Ground-state energy of soft matter in the plane with the flat-topped repulsion exp(−(r/1.35)⁸)

Identical classical particles lie in the plane at mean density 1, with the pair energy v(r) = exp(−(r/1.35)⁸). They may coincide. Bound e₀, the infimum of the energy per particle e over all periodic configurations, with any cell and any number of particles in it.

Bounds are rounded outwards (lower ones down, upper ones up). Unless stated otherwise, gaps come from the printed bounds, and shares of the gap are rounded so that they add up.

Poisson summation gives, for any smooth and rapidly falling radial h,
e = [ĥ(0) − h(0)]/2 + ½ Σ n (v − h)(r) + ½ Σ m ĥ(k),
where n is the mean number of partners at distance r, m ≥ 0 is the Bragg intensity at |k| > 0 (1 for each reciprocal vector of a lattice), and transforms use exp(−2πik·x). The first term is Cohn and Kumar's bound if h ≤ v and ĥ ≥ 0. Numerically v̂(0) = 5.190, and v̂ dips to −0.54 at k = 0.62, so h = v isn't allowed. The triangular crystal has its first Bragg shell at 1.075, and putting that at the dip would take (1.075/0.62)² = 3.0 particles per site.

The best trial crystal from a wider scan, and four of its rivals, with each pair on a site costing v(0) = 1. Both v and e use the unrounded r, and e covers all shells, with the tail bounded.
crystal | per site | first three r (n) on other sites | v(r) | e, at most
triangular | 2 | 1.52 (12), 2.632 (12), 3.039 (12) | 0.0759, <10⁻¹², <10⁻¹² | 0.9555
triangular | 3 | 1.861 (18), 3.224 (18), 3.722 (18) | 2.14×10⁻⁶, <10⁻¹², <10⁻¹² | 1.001
square | 3 | 1.732 (12), 2.449 (12), 3.464 (12) | 0.000648, <10⁻¹², <10⁻¹² | 1.004
kagome | 3 | 1.612 (12), 2.792 (12), 3.224 (18) | 0.0161, <10⁻¹², <10⁻¹² | 1.097
square | 2 | 1.414 (8), 2 (8), 2.828 (8) | 0.235, 8.4×10⁻¹¹, <10⁻¹² | 1.439
Thick alternating slabs of two crystals do better: triangular with 3 per site (volume 0.79 per particle, e ≤ 1.05576) and triangular with 2 per site (volume 1.13 per particle, e ≤ 0.58964). The lever rule gives them 13/34 and 21/34 of the particles, so e₀ ≤ 0.7679.

A certificate of degree 3. With x = 0.4πr² and y = πk²/0.4, the transform takes x, x², x³ times e⁻ˣ to 1 − y, 2 − 4y + y², 6 − 18y + 9y² − y³ times 0.4^(−1) e⁻ʸ. So
h = (0.9995 + 0.1162x + 0.1074x² − 0.0613x³) e⁻ˣ has
ĥ = 0.4^(−1) (0.9627 + 0.5576y − 0.4443y² + 0.0613y³) e⁻ʸ.
Interval arithmetic proves h ≤ v and ĥ ≥ 0. It's nearly tight at r = 0 (v = 1.000, h = 0.9995), r = 1.64 (v = 0.008710, h = 0.008593) and k = 0.72 (ĥ = 0.00022). With ĥ(0) = 2.4068 it gives e₀ ≥ 0.703.

Higher degrees, verified in the same way, with the best of five widths. Gaps are relative to the upper bound. The shells (uncertified) are the first with a weight over 0.001 in the relaxed optimum, the cheapest n, m ≥ 0 that obey Poisson's formula to that degree. No configuration need have them.
degree | x/πr² | r (n) | k (m) | lower bound | gap | seconds (for that width)
3 | 0.4 | 0 (1.27), 1.636 (14.3) | 0.72 (6.33) | 0.7053 | 8.2% | 0.02
7 | 0.4 | 0 (1.32), 1.637 (14), 2.927 (21.9) | 0.707 (6.03), 1.266 (9.68) | 0.7233 | 5.8% | 0.06
15 | 0.4 | 0 (1.32), 1.636 (13.9), 2.837 (14.2) | 0.706 (6), 1.223 (6.13) | 0.7252 | 5.6% | 0.09
27 | 0.6 | 0 (1.32), 1.636 (13.9), 2.834 (13.9) | 0.706 (6), 1.222 (6) | 0.7253 | 5.5% | 0.2
Degree 41 gave no better verified bound. So 0.7253 ≤ e₀ ≤ 0.7679.

The gap, from unrounded values, shell by shell in the best trial state (within a slab, m is multiplied by its density):
crystal, per site | shell | n or m | share of gap
triangular, 3 | r = 0 | 2 | under 0.1%
triangular, 3 | r = 1.654 | 18 | 3.6%
triangular, 3 | k = 0.698 | 7.59 | 0.6%
triangular, 3 | k = 1.209 | 7.59 | under 0.1%
triangular, 2 | r = 0 | 1 | under 0.1%
triangular, 2 | r = 1.615 | 12 | 6.6%
triangular, 2 | k = 0.715 | 5.31 | 0.9%
triangular, 2 | k = 1.238 | 5.31 | under 0.1%
The density difference between the slabs, which is intensity near k = 0, supplies 88.1%. Farther shells supply 0.2%.

The last h also proves e₀ ≥ 1.2253ρ − 0.5 at every density ρ. If no two particles are closer than r₀, h ≤ v is only needed beyond it, and degree 41 gives e ≥ 0.7273 for r₀ = 0.05, e ≥ 0.7333 for r₀ = 0.1 and e ≥ 0.7882 for r₀ = 0.2. So no configuration that keeps all particles 0.2 apart can reach e₀.